Order of two Bloch levels at k = (1, 0, 0) in a base-centred orthorhombic lattice with space group C222

A particle in the infinite continuum has H = −∇² + V, with

V = −1.5 C₁ − 1.5 C₂ + 1.5 C₃
C₁ = cos x cos y
C₂ = sin x sin y sin z
C₃ = cos 2y cos z

The coordinates are the phases bᵢ·r of the conventional cell's reciprocal basis, so ∇² = ∂x² + 1.5∂y² + 2∂z², with energies in units of ħ²b₁²/2m. Reciprocal vectors G = (h, j, l) have integer entries with h + j even, and |G|² = h² + 1.5j² + 2l².

At Bloch vector k = (1, 0, 0), sector A is even under (x, y, z) → (−x, −y, z) and (−x, y, −z). Sector B is even under (x, −y, −z), and odd under (−x, −y, z). Bound their lowest levels, E_A and E_B, and Δ = E_B − E_A.

Bounds are rounded outwards (lower ones down, upper ones up). Percentages and bounds on Δ come from the printed numbers.

Term by term V ≥ −(1.5×1 + 1.5×1 + 1.5×1) = −4.5, and subdividing the cell proves V ≥ v = −3.01.

Sector A has symmetrized waves of kinetic energy 1, 1.5, 3, …, of which nine are needed.

function | kinetic energy t | mean square
f₁ = cos x | 1 | 1/2
f₂ = cos y | 1.5 | 1/2
f₃ = cos y cos z | 3.5 | 1/4
f₄ = cos 2x cos y | 5.5 | 1/4
f₅ = cos x cos 2y | 7 | 1/4
f₆ = sin 2x sin y sin z | 7.5 | 1/8
f₇ = cos x cos 2y cos z | 9 | 1/8
f₈ = sin x sin 2y sin z | 9 | 1/8
f₉ = cos 3y cos z | 15.5 | 1/4

C₁f₁ = (1/2) f₂ + (1/2) f₄
C₂f₁ = (1/2) f₆
C₃f₁ = f₇
Vf₁ = −0.75 f₂ − 0.75 f₄ − 0.75 f₆ + 1.5 f₇
C₁f₂ = (1/2) f₁ + (1/2) f₅
C₂f₂ = (1/2) f₈
C₃f₂ = (1/2) f₃ + (1/2) f₉
Vf₂ = −0.75 f₁ + 0.75 f₃ − 0.75 f₅ − 0.75 f₈ + 0.75 f₉

So f₁ has energy θ = 1, and squared couplings (after normalization) w₂ = 0.75² = 0.5625, w₄ = 0.75²/2 = 0.28125, w₆ = 0.75²/4 = 0.140625 and w₇ = 1.5²/4 = 0.5625. Orthogonal to f₁ and f₂, H ≥ t + v ≥ 3 − 3.01 = −0.01. So E = −0.02 is a lower bound if the Schur complement of H − E on f₁ and f₂ is nonnegative. Each other function lowers that by at most the product of its couplings over t + v − E, which leaves 1/2 × [[a, b], [b, c]], with
a = 1.02 − 0.28125/2.51 − 0.140625/4.51 − 0.5625/6.01 ≥ 0.783
c = 1.52 − 0.28125/0.51 − 0.28125/4.01 − 0.140625/6.01 − 0.28125/12.51 ≥ 0.852
b = −0.75
As a > 0 and ac ≥ b², E_A ≥ −0.02. From above, f₁ + u f₂ has energy (1 − 1.5 u + 1.5 u²)/(1 + u²), and u = 0.72 gives E_A ≤ 0.46.

Sector B starts at t = 1, 3, 3.5, …, of which eleven are needed.

function | t | mean square
g₁ = sin x | 1 | 1/2
g₂ = sin y sin z | 3.5 | 1/4
g₃ = sin 2x cos y | 5.5 | 1/4
g₄ = sin x cos 2y | 7 | 1/4
g₅ = cos 2x sin y sin z | 7.5 | 1/8
g₆ = cos x sin 2y sin z | 9 | 1/8
g₇ = sin x cos 2y cos z | 9 | 1/8
g₈ = sin x cos 2z | 9 | 1/4
g₉ = sin y sin 2z | 9.5 | 1/4
g₁₀ = sin x cos 2y cos 2z | 15 | 1/8
g₁₁ = sin 3y sin 2z | 21.5 | 1/4

C₁g₁ = (1/2) g₃
C₂g₁ = (1/2) g₂ − (1/2) g₅
C₃g₁ = g₇
Vg₁ = −0.75 g₂ − 0.75 g₃ + 0.75 g₅ + 1.5 g₇
C₁g₂ = (1/2) g₆
C₂g₂ = (1/4) g₁ − (1/4) g₄ − (1/4) g₈ + (1/4) g₁₀
C₃g₂ = −(1/4) g₉ + (1/4) g₁₁
Vg₂ = −0.375 g₁ + 0.375 g₄ − 0.75 g₆ + 0.375 g₈ − 0.375 g₉ − 0.375 g₁₀ + 0.375 g₁₁

Here θ = 1, and w₂ = 0.75²/2 = 0.28125, w₃ = 0.75²/2 = 0.28125, w₅ = 0.75²/4 = 0.140625 and w₇ = 1.5²/4 = 0.5625. Keeping g₁ and g₂, with E = −0.02 below 3 − 3.01:
a = 1.02 − 0.28125/2.51 − 0.140625/4.51 − 0.5625/6.01 ≥ 0.783
c = 1.76 − 0.0703125/4.01 − 0.2109375/6.01 − 0.0703125/6.51 − (9/256)/12.01 − 0.0703125/18.51 ≥ 1.689
b = −0.375
As a > 0 and ac ≥ b², E_B ≥ −0.02. From above, g₁ + u g₂ has energy (1 − 0.75 u + 1.75 u²)/(1 + 0.5 u²), and u = 0.29 gives E_B ≤ 0.90.

So far −0.48 ≤ Δ ≤ 0.92, which leaves the order open. Now let P project on a sector's n functions of least kinetic energy, listed above or not. Ritz's upper bound ignores the rest. Schur's lower bound keeps the couplings to them, but lowers V to −3.01 among them. Aronszajn's lowers W = V + 3.01 ≥ 0 to WP(PWP)⁻¹PW, and also bounds the second level, which Temple's inequality needs.

sector | n | Ritz (upper) | Schur | Aronszajn | Temple | (upper − best lower)/splitting | time
A | 1 | 1.00 | −1.73 | −1.55 | no bound | 564% | 5 ms
A | 3 | 0.46 | −0.09 | 0.08 | −6.57 | 84% | 4 ms
A | 8 | 0.357 | 0.262 | 0.268 | −0.075 | 20% | 3 ms
A | 20 | 0.301 | 0.289 | 0.289 | 0.204 | 2.7% | 5 ms
A | 45 | 0.29130 | 0.29116 | 0.29116 | 0.28892 | 0.031% | 9 ms
A | 100 | 0.29117634 | 0.29117613 | 0.29117613 | 0.29116940 | 4.6×10⁻⁵% | 22 ms
B | 1 | 1.00 | −0.02 | −0.02 | no bound | 226% | 4 ms
B | 3 | 0.90 | 0.60 | 0.63 | 0.27 | 60% | 5 ms
B | 7 | 0.82 | 0.70 | 0.71 | 0.50 | 24% | 5 ms
B | 18 | 0.7446 | 0.7430 | 0.7430 | 0.7317 | 0.35% | 6 ms
B | 43 | 0.743325 | 0.743281 | 0.743281 | 0.742690 | 0.0097% | 9 ms
B | 95 | 0.74328562 | 0.74328536 | 0.74328536 | 0.74327942 | 5.8×10⁻⁵% | 26 ms

Hence 0.45210902 ≤ Δ ≤ 0.45210949, and A is lower. Among all the levels at this k (uncertified), E_A is band 1 and E_B is band 2.

First-order perturbation theory gives Δ = 0, missing the splitting. Second order gives 1 − 0.5625/0.5 − 0.28125/4.5 − 0.140625/6.5 − 0.5625/8 ≈ −0.279 for A, which is provably too low, by about 126% of |Δ|. For B it gives 1 − 0.28125/2.5 − 0.28125/4.5 − 0.140625/6.5 − 0.5625/8 ≈ 0.733, which is provably too low, by about 2.3% of |Δ|.

Against E_B ≈ 0.7433, at n = 7 the Ritz value, 0.8134, is 0.0701 too high and the Schur bound, 0.7048, is 0.0385 too low. The omitted part of the state has mean kinetic energy 9.1 and mean potential −0.1 (uncertified), where the bound assumes −3.01. Giving every omitted function the least of their kinetic energies, 9, makes the Schur bound 0.7024, which multiplies its error by 1.1. Using the floor −4.5 instead makes the Schur bound 0.6640, which multiplies its error by 2.1.